Choosing N-representability conditions beyond P, Q and G: the out-of-plane π electrons of the singlet [CH]C=C=S with its C2–C3–S angle at 120°

The singlet C₃H₂S (SMILES [CH]C=C=S, with its heavy atoms numbered from the left), with its C2–C3–S angle set to 120°. Bond lengths in Å: C1–C2 1.35; C2–C3 1.36; C3–S 1.56. We keep 4 electrons in 4 localized RHF/6-31G* orbitals, and freeze the other 32. Filled in the mean field: 1 = π(C1–C2–C3), 2 = π(C3–S). Empty: 3 = π*(C2–C3–S), 4 = π*(C1–C2).

H = Σ h_pq E_pq + ½ Σ (pq|rs)(E_pq E_rs − δ_qr E_ps), where E_pq = a_p†a_q + b_p†b_q, and a and b annihilate up and down electrons. Our bounds are for this finite model, defined by these rounded integrals, with h_pq = h_qp, (pq|rs) = (qp|rs) = (rs|pq) and all others zero. All energies are in millihartree.
h11 = −1377, h22 = −1350, h33 = −1098, h44 = −897, h12 = −100, h13 = 38, h14 = 60, h23 = 43, h24 = −7, h34 = −91
(11|11) = 440, (11|22) = 246, (11|33) = 394, (11|44) = 374, (22|22) = 436, (22|33) = 322, (22|44) = 217, (33|33) = 474, (33|44) = 282, (44|44) = 543
(12|12) = 14, (13|13) = 91, (14|14) = 74, (23|23) = 57, (24|24) = 5, (34|34) = 21
(11|12) = −3, (11|13) = 41, (11|14) = −44, (11|23) = −61, (11|24) = −5, (11|34) = −30, (22|12) = 17, (22|13) = −45, (22|14) = −9, (22|23) = 48, (22|24) = 12, (22|34) = 19, (33|12) = 29, (33|13) = −49, (33|14) = −62, (33|23) = −67, (33|24) = −2, (33|34) = 4, (44|12) = −20, (44|13) = 52, (44|14) = 78, (44|23) = −27, (44|24) = −24, (44|34) = −18
(12|13) = −31, (12|14) = −5, (12|23) = −11, (12|24) = −1, (12|34) = 12, (13|14) = −7, (13|23) = 10, (13|24) = 5, (13|34) = −39, (14|23) = 19, (14|24) = −12, (14|34) = 16, (23|24) = 8, (23|34) = 3, (24|34) = −3

How cheaply can we bound the energy E of the lowest singlet to within 0.07? The variational 2-RDM (two-electron reduced density matrix) lower bound, or bootstrap, is a semidefinite program. Its unknowns are the one- and two-body moments (expectation values), and it minimizes ⟨H⟩ under conditions that the true state meets. The moments that it finds, the minimizer, need not be those of any state. They can be taken real, and averaged over spin rotations. We start with the sum rules ⟨N⟩ = 4, ⟨E_pq N⟩ = 4⟨E_pq⟩ and ⟨S²⟩ = 0, and with ⟨O†O⟩ ≥ 0 for every O that removes two electrons (the P condition), adds two (Q) or moves one (G). At each step we try further conditions, going on to larger ones, up to a limit, if none gains much. We shortlist them by their results, and from that list keep the cheapest that meets the target, or else the cheapest that gains at least two thirds as much as the best.

For orbital 1, say, α1 = a1†a1, β1 = b1†b1, α1′ = 1 − α1, n1 = E11, m1 = 2 − n1, S1 is its spin, and s1 and d1 project on single and double occupation. A configuration lists the number of electrons in each orbital. The upper bound comes from a trial state, here the lowest singlet eigenvector, at −3644.029. Its main configurations, with their weights rounded down, are 2200 97.1%, 0220 1.0%, 0202 0.67%, 2020 0.40%, 1111 0.20%, 1201 0.09%. Numbers are computed in floating point unless they are called proved. Proved bounds are rounded outwards. Unproved energies and gains can be off by 1 in their last digit, as we round them so that they add up. Working uses the printed numbers, an expectation value given without working uses the unrounded moments, and a 0 may be a small number rounded.

Step 1. P, Q and G give −3645.445, which leaves a gap of 1.416. We show a few of the moments, rounded, in units of 10⁻⁵. We mostly pick ones that differ a lot from the trial state's, or that a test below depends on.
moment | meaning | trial state | minimizer
d3 | π*(C2–C3–S) doubly occupied | 1519 | 1681
m1m2 | holes in π(C1–C2–C3) times holes in π(C3–S) | 397 | 1928
m1n3 | holes in π(C1–C2–C3) times electrons in π*(C2–C3–S) | 4629 | 5352
m1n4 | holes in π(C1–C2–C3) times electrons in π*(C1–C2) | 3281 | 4405
n3n4 | electrons in π*(C2–C3–S) times electrons in π*(C1–C2) | 356 | 1895
S2·S3 | spin correlation of π(C3–S) and π*(C2–C3–S) | −204 | −355
E32² | a pair from π(C3–S) to π*(C2–C3–S) | −12781 | −14847
Against the trial state, the minimizer changes the terms of H that move no electrons by +4.19. Among the others, it saves most on moving a pair from π(C3–S) to π*(C2–C3–S) (−1.18), then an electron from π(C3–S) to π*(C2–C3–S) (−0.88), then a pair from π(C1–C2–C3) to π*(C1–C2) (−0.85).
With K = n3 + n4 electrons excited, ⟨K(K − 1)⟩/⟨K⟩ would be 1 for double excitations alone. It is 0.98 in the trial state and 1.40 in the minimizer, whose excitations come in larger bunches.

Erdahl's T1 condition is ⟨O†O + OO†⟩ ≥ 0 for any sum O of products of three annihilators. The three-body terms cancel. T2 is like T1, but for products of a creator followed by two annihilators. The negative eigenvalues of the whole T1 matrix, over spin orbitals, add up to −3723 in those units, with most weight on products of the orbitals 134 (15%), 123 (15%), 113 (12%) and 133 (10%). Those of T2 add up to −20089, led by 3†14 (8%), 1†23 (8%), 1†24 (8%) and 3†24 (6%).

To find the numbered tests, we scan thousands of simple inequalities at the minimizer, and pick a few that it breaks, favouring short ones with a large estimated gain.

(1) W = S2·S3 − S1·S3 vanishes unless π*(C2–C3–S) has an unpaired electron. If only orbital 2 has one too, W ≥ −¾, and if only 1 has, W ≥ −¼. If both have, W is 0 in the quartet and ±½√3 in the doublets. So, rounding down, W ≥ −⅞ s3.
⟨⅞ s3 + S2·S3 − S1·S3⟩ = ⅞(389) + (−355) − 112 ≈ −127, which is impossible. The trial state gives 94. Mixing in 127/221 ≈ 57% of the trial state would repair it, so alone it can close at most that much of the gap.

(2) This tests the amplitude for moving an electron from π(C1–C2–C3) to π*(C2–C3–S) with the T1 operators u = b1a3a4, v = a1a3b4 and w = a1b1a4, writing (u,v) for ⟨u†v + vu†⟩.
(u,u) = ⟨β1α3α4 + β1′α3′α4′⟩ = ⟨β1′ − β1′α3 − β1′α4 + α3α4⟩ = 2056 − 1376 − 990 + 457 = 147
(v,v) = ⟨α1α3β4 + α1′α3′β4′⟩ = ⟨α1′ − α1′α3 − α1′β4 + α3β4⟩ = 2056 − 1301 − 990 + 490 = 255
(w,w) = ⟨α1β1α4 + α1′β1′α4′⟩ = ⟨α4 + α1′β1′ − α1′α4 − β1′α4⟩ = 1371 + 1859 − 1212 − 990 = 1028
(u,v) = ⟨−a1†b4†b1a4⟩ = −222
(u,w) = ⟨a3†a1β1′ − a3†a1α4⟩ = 80 − (−164) = 244
(v,w) = ⟨−a3†b4†b1a4⟩ = −71
For O = 7u + 5v − w, (O,O) = 49(147) + 25(255) + 1028 + 70(−222) − 14(244) − 10(−71) = −3640, which is impossible. The trial state gives 1461.

Braces limit O to some orbitals. Three sets in braces give the orbitals for each of O's three factors. Doublet or quartet limits O to that spin.
A condition's cost is its number of Lagrange multipliers: one for an equation or inequality, and r(r + 1)/2 for each spin block with r rows, which makes 424 for P, Q and G. Its least eigenvalue is that of its matrix at the current minimizer, in the moments' units, with a row for each distinct product of operators. Its gain is the rise in the bound when we add it and solve again.
To search for good orbitals for a type of condition, we estimate the gains of many choices, solve with up to three of the most promising, and list the best. Other candidates may just take the orbitals of a numbered test. In all we solve with 14 conditions, and list 8.
condition | cost | least eigenvalue | gain
(1) alone | 1 | – | 0.084
quartet T2 on {2,3} | 3 | −81 | 0.115
(2) with any coefficients | 6 | −50 | 0.230
quartet T1 | 10 | 0 | 0.000
(2) for every choice of orbitals | 24 | – | 0.211
(1) for every choice of orbitals | 24 | – | 0.087
T2 on {1,2,3}†{2}{3} | 27 | −119 | 0.230
T1 on {1,3,4} | 37 | −300 | 0.800
We keep T1 on {1,3,4}, and the gap falls to 0.616.

Step 2. The unit is now 10⁻⁴.
moment | meaning | trial state | minimizer
m1n3 | holes in π(C1–C2–C3) times electrons in π*(C2–C3–S) | 463 | 505
m2n3 | holes in π(C3–S) times electrons in π*(C2–C3–S) | 218 | 270
m2n4 | holes in π(C3–S) times electrons in π*(C1–C2) | 70 | 140
n3n4 | electrons in π*(C2–C3–S) times electrons in π*(C1–C2) | 36 | 104
E32² | a pair from π(C3–S) to π*(C2–C3–S) | −1278 | −1369
⟨K(K − 1)⟩/⟨K⟩ is 1.19, against 0.98 in the trial state.

The negative eigenvalues of T1 add up to −185, led by 123 (19%), 134 (13%), 133 (12%) and 124 (10%). Those of T2 add up to −965, led by 3†24 (9%), 1†24 (8%), 3†14 (7%) and 1†23 (7%).

(3) This tests the amplitude for moving a pair from π(C1–C2–C3) to π*(C2–C3–S) with the T1 operators u = a2a3b3, v = a1a3b3 and w = a1b1a2.
(u,u) = ⟨α2α3β3 + α2′α3′β3′⟩ = ⟨α2′ − α2′α3 − α2′β3 + α3β3⟩ = 90 − 75 − 60 + 158 = 113
(v,v) = ⟨α1α3β3 + α1′α3′β3′⟩ = ⟨α1′ − α1′α3 − α1′β3 + α3β3⟩ = 202 − 124 − 128 + 158 = 108
(w,w) = ⟨α1β1α2 + α1′β1′α2′⟩ = ⟨1 − α1′ − β1′ − α2′ + α1′β1′ + α1′α2′ + β1′α2′⟩ = 10000 − 202 − 202 − 90 + 184 + 22 + 28 = 9740
(u,v) = ⟨−a2†a1 + a2†a1α3 + a2†a1β3⟩ = −(−2) + (−20) + (−25) = −43
(u,w) = ⟨a3†b3†b1a1⟩ = −1028
(v,w) = ⟨−a3†b3†b1a2⟩ = 102
For O = 10u + 3v + w, (O,O) = 100(113) + 9(108) + 9740 + 60(−43) + 20(−1028) + 6(102) = −516, which is impossible. The trial state gives 219. So alone it can close at most 516/735 ≈ 70% of the gap.

We solve with 12 conditions, and list 7.
condition | cost | least eigenvalue | gain
(3) alone | 1 | – | 0.048
T1 on {1,2} | 3 | 9730 | 0.000
quartet T2 on {2,3} | 3 | −0.25 | 0.000
quartet T1 | 10 | 0 | 0.000
T2 on {1,2,3}†{2}{3} | 27 | −2.2 | 0.009
T2 on {1}†{1,2}{1,4} | 34 | −3.4 | 0.024
T1 on {1,2,3} | 37 | −8.8 | 0.154
The last addition has cut the gain of quartet T2 on {2,3} from 0.115 to 0.000. We keep T1 on {1,2,3}, and the gap falls to 0.462.

Step 3.
moment | meaning | trial state | minimizer
m1n3 | holes in π(C1–C2–C3) times electrons in π*(C2–C3–S) | 463 | 498
m1n4 | holes in π(C1–C2–C3) times electrons in π*(C1–C2) | 328 | 350
m2n4 | holes in π(C3–S) times electrons in π*(C1–C2) | 70 | 132
n3n4 | electrons in π*(C2–C3–S) times electrons in π*(C1–C2) | 36 | 87
E32² | a pair from π(C3–S) to π*(C2–C3–S) | −1278 | −1359
⟨K(K − 1)⟩/⟨K⟩ is 1.15, against 0.98 in the trial state.

The negative eigenvalues of T1 add up to −147, led by 134 (15%), 123 (15%), 113 (13%) and 133 (12%). Those of T2 add up to −759, led by 1†24 (11%), 3†24 (9%), 1†23 (5%) and 4†23 (4%).

(4) This tests the amplitude for moving an electron from π(C1–C2–C3) to π*(C1–C2) with the T1 operators u = b1a3a4, v = a1b1a3, w = a2a4b4 and x = a2a3b3.
(u,u) = ⟨β1α3α4 + β1′α3′α4′⟩ = ⟨β1′ − β1′α3 − β1′α4 + α3α4⟩ = 199 − 126 − 80 + 19 = 12
(v,v) = ⟨α1β1α3 + α1′β1′α3′⟩ = ⟨α3 + α1′β1′ − α1′α3 − β1′α3⟩ = 175 + 179 − 123 − 126 = 105
(w,w) = ⟨α2α4β4 + α2′α4′β4′⟩ = ⟨α2′ − α2′α4 − α2′β4 + α4β4⟩ = 87 − 35 − 31 + 86 = 107
(x,x) = ⟨α2α3β3 + α2′α3′β3′⟩ = ⟨α2′ − α2′α3 − α2′β3 + α3β3⟩ = 87 − 71 − 55 + 157 = 118
(u,v) = ⟨−a4†a1β1′ + a4†a1α3⟩ = −(−25) + 5 = 30
(u,w) = ⟨a2†b4†b1a3⟩ = 24
(u,x) = ⟨−a4†b1†b3a2⟩ = 17
(v,w) = 0
(v,x) = ⟨−a2†b3†b1a1⟩ = 24
(w,x) = ⟨a4†b4†b3a3⟩ = 87
For O = 7u − 2v − 2w + x, (O,O) = 49(12) + 4(105) + 4(107) + 118 − 28(30) − 28(24) + 14(17) + 8(0) − 4(24) − 4(87) = −164, which is impossible. The trial state gives 133. So alone it can close at most 164/297 ≈ 55% of the gap.

T2′ extends T2 by letting each of its two squares add its own single annihilators, on any of the same orbitals, to O. We can ask that a few orbitals have a positive reduced density matrix, with only the electron numbers and spins that the other orbitals can complete. Its higher moments are new unknowns, shared with any other condition on those orbitals. A density matrix has a row for each allowed state. Higher moments are chosen to make the least eigenvalue as large as possible, even where kept conditions share them.
We solve with 21 conditions, and list 11.
condition | cost | least eigenvalue | gain
(4) alone | 1 | – | 0.042
(3) alone | 1 | – | 0.000
quartet T2 on {1,2} | 3 | 8.5 | 0.000
(4) with any coefficients | 10 | −3.3 | 0.045
quartet T1 | 10 | 0 | 0.000
quartet T2 on {1,4}†{1,3}{2,3} | 21 | −4.4 | 0.052
T2 on {1,2,3}†{2}{3} | 27 | −0.15 | 0.000
T1 on {1,2,4} | 37 | 0 | 0.000
T2 on {2,3}†{3}{1,4} | 46 | −3.7 | 0.040
density matrix of {1,3,4} | 78 | −1.5 | 0.272
T2′ on {1,2} | 81 | 7.7 | 0.000
We keep the density matrix of {1,3,4}, and the gap falls to 0.190.

Step 4. The unit is now 10⁻⁵.
moment | meaning | trial state | minimizer
m1n4 | holes in π(C1–C2–C3) times electrons in π*(C1–C2) | 3281 | 3381
m2n4 | holes in π(C3–S) times electrons in π*(C1–C2) | 702 | 875
n3n4 | electrons in π*(C2–C3–S) times electrons in π*(C1–C2) | 356 | 525
E41 | an electron from π(C1–C2–C3) to π*(C1–C2) | 4042 | 4074
E41E32 | electrons from π(C1–C2–C3) to π*(C1–C2) and from π(C3–S) to π*(C2–C3–S) | −8372 | −8953
Against the trial state, the minimizer changes the terms of H that move no electrons by +0.605. Among the others, it saves most on moving an electron from π(C1–C2–C3) to π*(C1–C2) (−0.181), then two electrons from π(C1–C2–C3) and π(C3–S) to π*(C2–C3–S) and π*(C1–C2) (−0.177), then an electron from π(C3–S) to π*(C2–C3–S) (−0.174).

The negative eigenvalues of T1 add up to −642, led by 124 (17%), 134 (14%), 123 (13%) and 234 (11%). Those of T2 add up to −2968, led by 1†24 (9%), 3†24 (7%), 2†24 (5%) and 4†24 (5%).

(5) This tests the amplitude for moving an electron from π(C1–C2–C3) to π*(C1–C2) with the T1 operators u = a1a2b4, v = a1a3b4, w = a2a4b4 and x = a1b3a4.
(u,u) = ⟨α1α2β4 + α1′α2′β4′⟩ = ⟨β4 + α1′α2′ − α1′β4 − α2′β4⟩ = 152
(v,v) = ⟨α1α3β4 + α1′α3′β4′⟩ = ⟨α1′ − α1′α3 − α1′β4 + α3β4⟩ = 229
(w,w) = ⟨α2α4β4 + α2′α4′β4′⟩ = ⟨α2′ − α2′α4 − α2′β4 + α4β4⟩ = 1164
(x,x) = ⟨α1β3α4 + α1′β3′α4′⟩ = ⟨α1′ − α1′β3 − α1′α4 + β3α4⟩ = 64
(u,v) = ⟨−a3†a2α1′ + a3†a2β4⟩ = 18
(u,w) = ⟨a4†a1α2′ − a4†a1β4⟩ = 353
(u,x) = ⟨−a4†b3†b4a2⟩ = −18
(v,w) = ⟨a2†a4†a3a1⟩ = −313
(v,x) = ⟨−a3†b4†b3a4⟩ = −82
(w,x) = ⟨−a2†b4†b3a1⟩ = 72
For O = 9u − 6v − 4w − 2x, (O,O) = 81(152) + 36(229) + 16(1164) + 4(64) − 108(18) − 72(353) − 36(−18) + 48(−313) + 24(−82) + 16(72) = −3116, which is impossible. The trial state gives 1213. So alone it can close at most 3116/4329 ≈ 72% of the gap.

The stability condition is ⟨[O†, [H, O]]⟩ ≥ 0 for every combination O of the E_pq, which keeps N and S and so can't lower the energy.
We solve with 14 conditions, and list 8.
condition | cost | least eigenvalue | gain
(5) alone | 1 | – | 0.028
quartet T2 on {1,2} | 3 | 103 | 0.000
quartet T1 | 10 | 0 | 0.000
T1 on {1,2,4} | 37 | −13 | 0.008
quartet T2 on {1,2,4} | 45 | −41 | 0.029
stability condition | 136 | – | 0.000
quartet T2 on {1,2,4}†{1,3,4}{2,3,4} | 171 | −78 | 0.170
all of T1 | 220 | −83 | 0.189
The last addition has raised the gain of T1 on {1,2,4} from 0.000 to 0.008. We keep quartet T2 on {1,2,4}†{1,3,4}{2,3,4}, and the gap falls to 0.020.

These four additions cost 323, and meet the target. Leaving out each addition in turn would lose 0.000, 0.000, 0.088 and 0.170. So T1 on {1,3,4}, the costliest that the target can spare, could now be dropped, which would save 37 and leave a gap of 0.020. For comparison, P, Q and G would leave 0.004 with all of T1 at a cost of 220, or 0.000 with all of T2′ at a cost of 2928.

For the conditions that we kept, the Lagrange multipliers write H as a constant plus terms with nonnegative expectation values (a sum-of-squares certificate, too long to print). Rounding them and the trial state, checking in exact arithmetic and rounding the result outwards proves −3644.050 ≤ E ≤ −3644.029.
Evaluating the certificate in the trial state shows where the remaining gap is, rounded so as to add up: 0.004 in P, 0.004 in Q, 0.007 in G, 0.004 in the density matrix of {1,3,4} and 0.001 in quartet T2 on {1,2,4}†{1,3,4}{2,3,4}. The other conditions have under 0.001 each.